A Delsarte–Yudin test of the mirrors of the reflection group G(6, 6, 3) as a ground state of 1/r⁴ on ℂP²

N = 18 pure states of a system with 3 levels act as classical particles. Unit vectors x and y have the distance r = √(1 − |⟨x,y⟩|²). The energy E sums 1/r⁴ over all 153 pairs, and E₀ is its minimum. The candidate is the states (|i⟩ + ω|j⟩)/√2 with i < j and ω⁶ = 1.

Bounds are rounded outwards (lower ones down, upper ones up). Unlike other decimals, differences from a bound (also as percentages) use its printed value.

On the same two levels, the other phases give |1 + ω|²/4 = 3/4, 1/4, 0, 1/4, 3/4. The 12 states that share one level give 1/4.

With t = |⟨x,y⟩|², a pair has f(t) = 1/(1 − t)². The zonal polynomials of ℂP² are P₁ = (3t − 1)/2, P₂ = (10t² − 8t + 1)/3, P₃ = (35t³ − 45t² + 15t − 1)/4, P₄ = (126t⁴ − 224t³ + 126t² − 24t + 1)/5, … Decimals are calculated from unrounded values, and then rounded.
t | partners n | f | P₁ | P₂ | P₃ | P₄
0 | 1 | 1 | −1/2 | 1/3 | −1/4 | 1/5
1/4 | 14 | 16/9 | −1/8 | −1/8 | 31/256 | −17/640
3/4 | 2 | 16 | 5/8 | 5/24 | −19/256 | −97/640
So E/N = ½ Σ n f = 521/18. The candidate's structure factors S_k = 1 + Σ n P_k are S₁ = 0, S₂ = 0, S₃ = 147/64, S₄ = 21/40, so it's a 2-design. Any configuration's S_k are sums of squares, and for h = Σ c_k P_k,
2E/N = 18c₀ − h(1) + Σ n (f − h) + Σ_(k≥1) c_k S_k.
A bound needs h ≤ f and c₁, c₂, … ≥ 0.

Interpolating f at its own 0, 1/4, 1/4, 3/4, 3/4 gives Newton coefficients 1, 28/9, 176/27, 1472/27, 8960/27, and h = 1733/405 + (6592/405) P₁ + (2768/105) P₂ + (223232/8505) P₃ + (3200/243) P₄. It proves E₀/N ≥ −4.66, and misses the candidate by (c₃S₃ + c₄S₄)/2 ≈ 33.6.

In an ideal 2-design, the 17 partners would have Σt = 5, Σt² = 2. Radau quadrature puts them at 0 and the root of 5t − 2, with weights 4.5, 12.5. The divided differences of f at 0, 2/5, 2/5 are
order 0: 1, 25/9, 25/9
order 1: 40/9, 250/27
order 2: 325/27
Newton's products expand as
t = 1/3 + (2/3) P₁
t(t − 2/5) = 1/30 + (4/15) P₁ + (3/10) P₂
So h = 467/162 + (500/81) P₁ + (65/18) P₂. The slack f − h = (25/27)t(t − 2/5)²(16 − 13t)/(1 − t)² is nonnegative on [0, 1). Hence E₀/N ≥ (18c₀ − h(1))/2 = (18 × 467/162 − 38/3)/2, and
19.61 ≤ E₀/N ≤ 28.95.

These bounds differ by 9.34, which is 32% of the upper bound. Of the slack, 8.9% comes from t = 1/4 and 91.1% from t = 3/4. The candidate is not a ground state: numerical descent reaches a verified E/N ≤ 19.89, which is below the candidate's E/N by 9.05, or 97% of the gap. So 19.61 ≤ E₀/N ≤ 19.89.

Lower degrees give 17 (degree 1, contacts at 0.294).